Is the CCSD density matrix that of any state? Singlet germylene (GeH₂) with H1–Ge–H2 at 120°, (6e, 6o)

The model geometry, chosen for the singlet, is C2v, with these bond lengths in Å: each Ge–H 1.60. Angle: H1–Ge–H2 91°. From there the angle H1–Ge–H2 is set to 120°. H is the Coulomb Hamiltonian of 6 electrons in the 6 natural orbitals of a ¹A₁ CASSCF/def2-TZVP solution, with 14 inner orbitals (7 a₁, 1 a₂, 3 b₁, 3 b₂) kept full. This finite model is defined by its integrals in double precision, and its lower bounds say nothing about the continuum.

Orbitals (C2v labels; main atomic weights):
1 (a₁): σ(Ge–H); H 1s 46%, Ge 4s 41%
2 (b₂): σ(Ge–H); H 1s 58%, Ge 4p 41%
3 (a₁): on Ge; Ge 4p 52%, Ge 4s 41%
4 (b₁): Ge 4pπ
5 (a₁): σ*(Ge–H); H 1s 46%, Ge 4p 33%
6 (b₂): σ*(Ge–H); Ge 4p 56%, H 1s 41%

The determinant Φ with occupations |222000⟩ lies at −2076.4566 hartree. E is H's lowest singlet eigenvalue, in millihartree (mEh) from there, and −E will be called the correlation energy. Which positivity conditions do the CCSD moments break, and does that take the CCSD energy below E?

Energy bounds are rounded outwards (lower ones down, upper ones up), and the Hartree–Fock, MP2, CCSD and CCSD(T) energies towards E. The bounds' gaps, and the percentages that follow, come from the printed numbers.

⟨H⟩ is linear in the one- and two-electron density matrices (the moments), so its minimum under conditions that every state obeys is a lower bound, here certified in interval arithmetic. The minimizing moments are called the optimum. With annihilators a, occupations n = a†a and their total N, ⟨B†B⟩ ≥ 0 for any linear combination B of monomials aa (D), a†a† (Q) or a†a (G). For aaa (T1) or a†aa (T2), the three-electron terms cancel in ⟨B†B + BB†⟩ ≥ 0. The moments are spin-invariant, and obey the sum rules ⟨X(N − 6)⟩ = ⟨XS_z⟩ = 0 for X = 1 or a†a.

Full CI (56 ¹A₁ functions) gives a state Ψ with the leading weights |222000⟩ 0.927, |220200⟩ 0.041, |112011⟩ 0.0075, |202020⟩ 0.0053, |211011⟩ 0.0048, |022020⟩ 0.0037. Ψ proves E ≤ −54.154 and is numerically exact, so a lower bound's gap to that is its own slack. MP2, CCSD (iterated from the CISD amplitudes) and CCSD(T) are floating-point values for the same H, on the restricted Hartree–Fock solution that Φ relaxes to. Its HOMO–LUMO gap is 0.43 hartree. In mEh from Φ, it lies at −0.142, MP2 at −31.333, CCSD at −53.954 and CCSD(T) at −54.072.

The CCSD moments are symmetrized matrix elements between its left (Λ) and right states. They obey the sum rules and give its energy, but since the two states differ, squares need not be positive. Like the optima, they are uncertified. In this selection, n with no arrow counts both spins, and S is an orbital's spin.
rounded mean of | Ψ | CCSD | DQG+T1+T2 | DQG
n₁ | 1.979 | 1.979 | 1.979 | 1.973
n₂ | 1.970 | 1.970 | 1.969 | 1.969
n₃ | 1.904 | 1.906 | 1.904 | 1.893
n₄ | 0.088 | 0.086 | 0.088 | 0.100
n₅ | 0.036 | 0.036 | 0.037 | 0.037
n₆ | 0.024 | 0.024 | 0.024 | 0.027
a†₄↑a†₄↓a₃↓a₃↑ | −0.200 | −0.198 | −0.200 | −0.209
a†₅↑a†₅↓a₂↓a₂↑ | −0.074 | −0.073 | −0.074 | −0.067
a†₅↑a†₅↓a₁↓a₁↑ | −0.062 | −0.062 | −0.062 | −0.080
S₅·S₆ | −0.009 | −0.009 | −0.009 | −0.007
S₁·S₂ | −0.006 | −0.006 | −0.006 | −0.004

An eigenvalue is the least value of a condition's mean square over B with coefficients of norm 1. For the CCSD moments:
condition | eigenvalue | its operator B
D | −0.00006 | 0.73 a₆↓a₆↑ − 0.66 a₄↓a₄↑ + 0.13 a₅↓a₅↑ − 0.11 a₃↓a₃↑ + …
Q | −0.00007 | 0.66 a†₁↑a†₂↓ − 0.66 a†₁↓a†₂↑ − 0.26 a†₂↑a†₃↓ + 0.26 a†₂↓a†₃↑ + …
G | −0.00006 | 0.91 a†₁↑a₄↑ − 0.38 a†₃↑a₄↑ − 0.11 a†₄↓a₃↓ + …
T1 | above −10⁻⁵ | –
T2 | −0.00037 | 0.47 n₄↑a₃↑ + 0.47 n₄↓a₃↑ − 0.22 a†₅↑a₆↑a₂↑ − 0.21 a†₃↓a₄↓a₄↑ + 0.19 n₆↑a₃↑ + …

CCSD violates Q, for example on orbitals 1, 2 [σ(Ge–H)] and 5, 6 [σ*(Ge–H)]. Take B₁ = a†₅↑a†₆↓, B₂ = a†₅↓a†₆↑ and B₃ = a†₁↑a†₂↓.
rounded mean of | Ψ | CCSD
B₁†B₁ = (1−n₅↑)(1−n₆↓) = 1 − n₅↑ − n₆↓ + n₅↑n₆↓ | 0.976378 | 0.976517
B₂†B₂ = (1−n₅↓)(1−n₆↑) = 1 − n₅↓ − n₆↑ + n₅↓n₆↑ | 0.976378 | 0.976517
B₃†B₃ = (1−n₁↑)(1−n₂↓) = 1 − n₁↑ − n₂↓ + n₁↑n₂↓ | 0.004156 | 0.004021
B₁†B₂ = a₆↓a₅↑a†₅↓a†₆↑ = a†₅↓a†₆↑a₆↓a₅↑ | −0.006086 | −0.006164
B₁†B₃ = a₆↓a₅↑a†₁↑a†₂↓ = a†₁↑a†₂↓a₆↓a₅↑ | 0.044243 | 0.044218
B₂†B₃ = a₆↑a₅↓a†₁↑a†₂↓ = a†₁↑a†₂↓a₆↑a₅↓ | −0.044797 | −0.044892
For B = B₁ − B₂ − 22B₃, the last column gives ⟨B†B⟩ = 0.976517 + 0.976517 + 484×0.004021 + 2×0.006164 − 44×0.044218 − 44×0.044892 = −0.009314, against 0.058672 in Ψ.

CCSD violates G, for example on orbitals 1 [σ(Ge–H)], 3 [on Ge] and 4 [Ge 4pπ]. Take B₁ = a†₄↓a₃↓, B₂ = a†₄↓a₁↓ and B₃ = a†₁↑a₄↑.
rounded mean of | Ψ | CCSD
B₁†B₁ = n₃↓(1−n₄↓) = n₃↓ − n₃↓n₄↓ | 0.950922 | 0.951761
B₂†B₂ = n₁↓(1−n₄↓) = n₁↓ − n₁↓n₄↓ | 0.946755 | 0.947190
B₃†B₃ = (1−n₁↑)n₄↑ = n₄↑ − n₁↑n₄↑ | 0.001446 | 0.001035
B₁†B₂ = (1 − n₄↓)a†₃↓a₁↓ | −0.005906 | −0.006115
B₁†B₃ = a†₃↓a₄↓a†₁↑a₄↑ = a†₁↑a†₃↓a₄↓a₄↑ | 0.027548 | 0.028712
B₂†B₃ = a†₁↓a₄↓a†₁↑a₄↑ = a†₁↑a†₁↓a₄↓a₄↑ | −0.013867 | −0.013928
For B = 2B₁ − B₂ − 61B₃, the last column gives ⟨B†B⟩ = 4×0.951761 + 0.947190 + 3721×0.001035 + 4×0.006115 − 244×0.028712 − 122×0.013928 = −0.075015, against 1.741147 in Ψ.

The lower bounds L are:
conditions | L | gap over −E | seconds
DQ | −93.936 | 73% | 0.02
DQG | −58.268 | 7.6% | 0.04
DQG+T1 | −55.130 | 1.8% | 0.07
DQG+T1+T2 | −54.180 | 0.048% | 0.2
Each comes with an identity ⟨H⟩ − L = a sum of squares, which holds for any moments that obey the sum rules. Split by condition, the certificates found give, in mEh:
certificate | moments | D | Q | G | T1 | T2 | rounding | ⟨H⟩ − L
DQ | Ψ | 22.192 | 17.589 | – | – | – | 0.001 | 39.782
DQ | CCSD | 22.476 | 17.506 | – | – | – | 0.000 | 39.982
DQG | Ψ | 0.531 | 0.850 | 2.732 | – | – | 0.001 | 4.114
DQG | CCSD | 0.527 | 0.942 | 2.845 | – | – | 0.000 | 4.314
DQG+T1 | Ψ | 0.016 | 0.088 | 0.346 | 0.525 | – | 0.001 | 0.976
DQG+T1 | CCSD | 0.032 | 0.142 | 0.439 | 0.562 | – | 0.001 | 1.176
DQG+T1+T2 | Ψ | 0.003 | 0.001 | 0.001 | 0.001 | 0.019 | 0.001 | 0.026
DQG+T1+T2 | CCSD | 0.009 | 0.010 | 0.001 | 0.002 | 0.205 | −0.001 | 0.226

CCSD is at least 0.200 mEh above E (about 0.37% of −E), although no state has its moments. CCSD(T) is at least 0.082 mEh above E (about 0.15% of −E). MP2 is at least 22.821 mEh above E (about 42% of −E).